Where are the electrons of W²⁷⁺?

W²⁷⁺ (silver-like tungsten) has 47 electrons and a fixed nucleus, with H = Σᵢ(−½∇ᵢ² − 74/rᵢ) + W (continuum, nonrelativistic, atomic units), where W sums 1/rᵢⱼ over 1081 pairs. Let n count the electrons within R of the nucleus. Bound ⟨n⟩ in an exact ground state, of energy E, for R = 0.027, 0.096, 0.28 and 0.72 bohr.

Bounds are rounded outwards (lower ones down, upper ones up). The gap and percentages come from the printed numbers.

The Hartree–Fock determinant [Kr] 4d¹⁰ 4f ²F° gives E ≤ −14955. So for any number t, a lower bound L on H + tn gives, in the ground state, t⟨n⟩ ≥ L − E ≥ L + 14955. Smearing the 47 electrons to Gaussians of width s lowers their repulsion, and their difference from a screening charge (charges q shaped like exp(−r²/a²)) has a positive Coulomb energy. Dropping that square gives Onsager's inequality W ≥ Σᵢu(rᵢ) − D, with u(r) = maxₛ[Σq erf(r/√(a² + s²))/r − 1/(√(2π)s)] and D = ΣΣqq′/√(π(a² + a′²)). That leaves independent electrons, whose lowest levels we add up. At t = 0, (q, a) = (1.7, 0.02), (5.6, 0.056), (15.8, 0.14), (23.7, 0.38) gives D ≤ 4191.94 (the unrounded sum of self-energies near 57.6, 223, 711, 590 and cross terms near 181, 214, 119, 662, 390, 1043). At a few radii, with one term for each Gaussian and the smeared electron's self-energy last, adding the terms as rounded:

r | best s | u(r) | screened charge 74 − ru
0.01 | 0.014 | 74 + 108 + 127 + 70 − 28 = 351 | 70.5
0.02 | 0.016 | 62 + 104 + 126 + 70 − 25 = 337 | 67.3
0.05 | 0.025 | 33.1 + 84.1 + 120.4 + 69.8 − 16.0 = 291.4 | 59.4
0.1 | 0.039 | 17.0 + 53.9 + 105.8 + 68.4 − 10.2 = 234.9 | 50.5
0.2 | 0.067 | 8.5 + 28.0 + 73.6 + 63.6 − 6.0 = 167.7 | 40.5
0.5 | 0.16 | 3.40 + 11.20 + 31.57 + 43.31 − 2.49 = 86.99 | 30.5
1 | 0.39 | 1.70 + 5.60 + 15.79 + 23.48 − 1.02 = 45.55 | 28.5

Lower bounds on the filled levels of −½∇² − 74/r + u are 1s² −2402.10, 2s² −428.87, 2p⁶ −414.03, 3s² −126.69, 3p⁶ −119.62, 3d¹⁰ −106.11, 4s² −50.60, 4p⁶ −47.50, 4d¹⁰ −41.77, 4f −34.44, so E ≥ −11016.66 − 4191.94 ≥ −15209. That gap, 254 or 1.7% of the upper bound's size, gets divided by t, so t can't be small, while a large t distorts the atom.

The term tn is a barrier of radius R for t > 0, which bounds the count from below, and a well for t < 0, which bounds it from above. The screening is refitted each time. The table has the best t tried from a round series, and, if that gives information, a smaller and a larger one.

R | t | L | count
0.027 | 500 | −14264 | ≥ 1.3
0.027 | 1000 | −13404 | ≥ 1.5
0.027 | 2000 | −11981 | ≥ 1.4
0.027 | −500 | −16246 | ≤ 2.6
0.027 | −1000 | −17387 | ≤ 2.5
0.027 | −2000 | −20104 | ≤ 2.6
0.096 | 100 | −14235 | ≥ 7.2
0.096 | 200 | −13347 | ≥ 8.0
0.096 | 500 | −11366 | ≥ 7.1
0.096 | −100 | −16278 | ≤ 13.3
0.096 | −200 | −17460 | ≤ 12.6
0.096 | −500 | −21808 | ≤ 13.8
0.28 | 30 | −14385 | ≥ 19.0
0.28 | 70 | −13352 | ≥ 22.9
0.28 | 150 | −11860 | ≥ 20.6
0.28 | −20 | −15779 | ≤ 41.2
0.28 | −50 | −16682 | ≤ 34.6
0.28 | −100 | −18498 | ≤ 35.5
0.72 | 15 | −14528 | ≥ 28.4
0.72 | 30 | −13907 | ≥ 34.9
0.72 | 70 | −12663 | ≥ 32.7
0.72 | −700 | −48068 | ≤ 47.4 (no information)

For the barrier of height 200 and radius 0.096, (q, a) = (1.7, 0.02), (4.3, 0.057), (16.6, 0.15), (24.4, 0.4) gives D ≤ 3842.37 and, per electron, the lower bounds 1s² −2230.89, 2s² −330.73, 2p⁶ −291.42, 3s² −111.76, 3p⁶ −104.47, 3d¹⁰ −99.42, 4s² −46.74, 4p⁶ −43.90, 4d¹⁰ −39.46, 4f −35.93, so H + tn ≥ −9503.71 − 3842.37 ≥ −13347. Hence ⟨n⟩ ≥ (−13347 + 14955)/200 ≥ 8.0.

For the well of depth 200 and radius 0.096, (q, a) = (1.6, 0.019), (6.9, 0.057), (14.5, 0.12), (23.8, 0.35) gives D ≤ 4701.78 and, per electron, the lower bounds 1s² −2567.90, 2p⁶ −555.66, 2s² −549.92, 3s² −133.95, 3d¹⁰ −127.17, 3p⁶ −125.96, 4s² −51.92, 4p⁶ −48.75, 4d¹⁰ −46.43, 4f −32.33, so H + tn ≥ −12757.93 − 4701.78 ≥ −17460. Hence ⟨n⟩ ≤ (−17460 + 14955)/(−200) ≤ 12.6. Keeping the screening of t = 0 would give only 12.8.

Taking the best rows, and that the count lies between 0 and 47:

R | subshells with ⟨r⟩ < R | determinant's count | certified count | enclosed charge 74 − ⟨n⟩
0.027 | 1s | 2.0 | 1.5 to 2.5 | 71.5 to 72.5
0.096 | 1s 2s 2p | 10.1 | 8.0 to 12.6 | 61.4 to 66.0
0.28 | 1s 2s 2p 3s 3p 3d | 27.8 | 22.9 to 34.6 | 39.4 to 51.1
0.72 | 1s 2s 2p 3s 3p 3d 4s 4p 4d 4f | 45.9 | 34.9 to 47.0 | 27.0 to 39.1

The intervals span 50%, 46%, 42% and 26% of the determinant's counts. On average at most 12.1 electrons lie beyond 0.72 bohr.